A moment bootstrap for the Hubbard model of polydendralene

An infinite chain of C2H2 units is modelled by one π orbital on each of the sites A, B (carbon). Each cell's bonds, with the far end's cell offset in brackets, are of two types:
  α: A–B, with t = 2.6
  β: A–A(1), with t = 2.2
Coordination numbers are 3 for A, and 1 for B.

  H = −Σ_bonds t T_ij + Σ_sites (U/2) q_i²,

with T_ij = Σ_σ (c†_iσ c_jσ + h.c.) and q_i = n_i − 1. Here U = 8. Energies are in eV. There is n = 1 electron per site, and e is the ground-state energy per site. Which families of operators raise the lower bound on e most?

Bounds on e are rounded outwards (lower ones down, upper ones up), and a tiny safety margin can shift even round values. Gaps and percentages come from the rounded bounds.

For any operators O_a, the matrix ⟨O_a† O_b⟩ is positive semidefinite. The expectation values (moments) of a ground state averaged over the symmetries of H, particle–hole included, obey this. So the least energy of all symmetric moments that do, and that have the given density, is a lower bound, which a sum of squares certifies. Sites are named by position, so B1 is site B of cell 1. The equations of motion
  [c↑(A1), H] = −2.2 [c↑(A0) + c↑(A2)] + 8(n↓(A1) − ½) c↑(A1) − 2.6 c↑(B1),
  [c↑(B0), H] = −2.6 c↑(A0) + 8(n↓(B0) − ½) c↑(B0)
suggest which O to try.

Positive density matrices on single bonds, kept throughout, give e ≥ −3.2001. At that optimum the amplitudes g = ⟨c†_i↑ c_j↑⟩ around site A have Σg² = 3 × 0.4616² ≈ 0.639, above Pauli's limit ⟨n↑⟩(1 − ⟨n↑⟩) = 0.500 × 0.500 ≈ 0.250. Operators are taken from windows: those of radius 0 to 3, counted in bonds, around the sites A0 A1 hold 2, 6, 10 and 14 sites. Taking as O every c_i and c†_i in the largest window gives −2.3471. That optimum has Σg² = 0.308² + 2 × 0.266² ≈ 0.236. The site is empty, spin up, spin down or doubly occupied with probabilities 0.053, 0.447, 0.447 and 0.053, for which Cauchy–Schwarz allows 0.447(√0.053 + √0.053)² ≈ 0.095, so no state has these moments. Adding b_iσ = (2n_i,−σ − 1)c_iσ gives −1.7281. With windows of radius 0, 1, 2 and 3 this bound is −3.2001, −1.7601, −1.7301 and −1.7281.

Upper bounds come from trial states. Uncorrelated sites, filled at random so as to minimize just the on-site terms, have energy 0. A Hartree–Fock state in a doubled cell (local spins up to 0.40, hardly any net spin) gives e ≤ −1.2907. Matrix-product states of bond dimension 16 and 40 give e ≤ −1.5828 and −1.5841. A gap is the distance from a lower bound to −1.5841, relative to the energy 1.5841 gained over the uncorrelated sites.

Each round now tries every remaining family and keeps the best. One-site operators fill the window of radius 3, and the others that of radius 2, which has 9 bonds. Here a pair i, j is a bond; l is two bonds from i; ñ_i = n_i − 1; S is the spin. Adjoints and all spin components are included. The 4-site ρ is the density matrix of the sites A0 B0 A1 B1. A ground state also has ⟨[H, O]⟩ = 0, which is tried for number-conserving O of low degree whose equation needs no new moments. Each entry is the rise of the rounded lower bound, in percent of the distance 0.1440 from −1.7281 to the upper bound, and 0 stands for anything under 0.05.
family | new moments at first | round 1 | round 2 | round 3 | round 4 | round 5 | round 6
{n_i, n_i², S_i, c†_i c_j} | 112 | 8.6 | 0 | 0.7 | 1.0 | 0.3 | 0.3
{c_i c_i, c_i c_j} | 39 | 0 | 0 | 0.1 | 0.3 | 0 | 0
ñ_i c_j | 58 | 21.1 | 2.3 | 2.8 | 2.9 | kept | kept
S_i c_j | 74 | 75.6 | kept | kept | kept | kept | kept
c†_i c_j c_j | 57 | 12.8 | 3.0 | 3.1 | kept | kept | kept
ñ_i ñ_j | 13 | 0 | 0 | 0 | 0 | 0 | 0
{c†_i b_j, b†_i b_j} | 171 | 0 | 0 | 0 | 0 | 0.1 | 0
ñ_i b_j | 58 | 22.7 | 0.8 | 1.0 | 2.6 | 1.5 | kept
ñ_i c_l | 99 | 5.9 | 0.1 | 0.3 | 1.3 | 0.7 | 0.4
S_i S_l | 57 | 0 | 0 | 0 | 0 | 0 | 0
4-site ρ | 264 | 15.1 | 4.9 | kept | kept | kept | kept
⟨[H, O]⟩ = 0 | 0 | 0.8 | 0.3 | 0.6 | 0.4 | 0.6 | 0.5
Once c†_i c_j c_j is in, the gain from ñ_i b_j grows from 1.0% to 2.6%. Once c†_i c_j c_j is in, the gain from ñ_i c_l grows from 0.3% to 1.3%. Most of what ñ_i b_j offered in round 1 is also supplied by S_i c_j. Most of what ñ_i c_j offered in round 1 is also supplied by S_i c_j.

In the ladder each row adds to those above it. The last columns are some uncertified means at one optimum. Sums and limits use their unrounded values.
added | moments | largest matrix | seconds for this solve alone | lower bound | gap | q_i² on A | q_i² on B | T_ij on α | T_ij on β | S_i·S_j on β | Σg² | its Cauchy–Schwarz limit
bonds only | 14 | 4 | <0.1 | −3.2001 | 102% | 0.308 | 0.308 | 1.846 | 1.846 | −0.519 | 0.639 | 0.213
c_i | 23 | 14 | <0.1 | −2.3471 | 48% | 0.106 | 0.106 | 1.231 | 1.064 | −0.611 | 0.236 | 0.095
b_i | 43 | 28 | <0.1 | −1.7281 | 9.1% | 0.246 | 0.151 | 1.321 | 0.732 | −0.322 | 0.176 | 0.185
S_i c_j | 117 | 46 | 0.1 | −1.6193 | 2.2% | 0.265 | 0.188 | 1.391 | 0.651 | −0.117 | 0.174 | 0.195
4-site ρ | 369 | 46 | 1 | −1.6123 | 1.8% | 0.265 | 0.191 | 1.396 | 0.644 | −0.108 | 0.174 | 0.195
c†_i c_j c_j | 440 | 64 | 1 | −1.6078 | 1.5% | 0.265 | 0.191 | 1.400 | 0.635 | −0.106 | 0.173 | 0.195
ñ_i c_j | 531 | 82 | 1 | −1.6036 | 1.2% | 0.265 | 0.191 | 1.399 | 0.632 | −0.107 | 0.172 | 0.195
ñ_i b_j | 644 | 100 | 2 | −1.6014 | 1.1% | 0.265 | 0.192 | 1.402 | 0.630 | −0.107 | 0.172 | 0.195
⟨[H, O]⟩ = 0 | 644 | 100 | 2 | −1.6007 | 1.0% | 0.265 | 0.193 | 1.417 | 0.612 | −0.098 | 0.172 | 0.195
all the others at once | 1424 | 124 | 7 | −1.5985 | 0.91% | 0.265 | 0.193 | 1.418 | 0.612 | −0.093 | 0.172 | 0.195
A spin with three neighbours has Σ_j S_i·S_j ≥ −1.25. In the row 'b_i', site A holds a spin with probability 0.754, which allows −0.943, yet the sum is −1.202. The later rows respect this to 0.01 at that site.

From the bound −1.6007 after round 6, leaving out c_i costs 0.0540; b_i costs 0.0174; S_i c_j costs 0.0171; c†_i c_j c_j costs 0.0052; 4-site ρ costs 0.0039; ñ_i c_j costs 0.0029; ñ_i b_j costs 0.0021; ⟨[H, O]⟩ = 0 costs 0.0007.

The gap 0.0144 of the best bound splits among the terms of H by the difference of their uncertified means:
term | coefficient per site | mean in the bound | in the best trial state | part of the gap
q_i² on A | 2 | 0.26546 | 0.26553 | 0.00014
q_i² on B | 2 | 0.19315 | 0.20131 | 0.01632
T_ij on α bonds | −1.3 | 1.41764 | 1.44800 | −0.03947
T_ij on β bonds | −1.1 | 0.61155 | 0.57770 | 0.03724
These approximate parts add up to 0.01423.

Result: −1.5985 ≤ e ≤ −1.5841 eV, a gap of 0.91%. The best mean-field energy found, −1.2907, is too high by 0.2934 to 0.3078.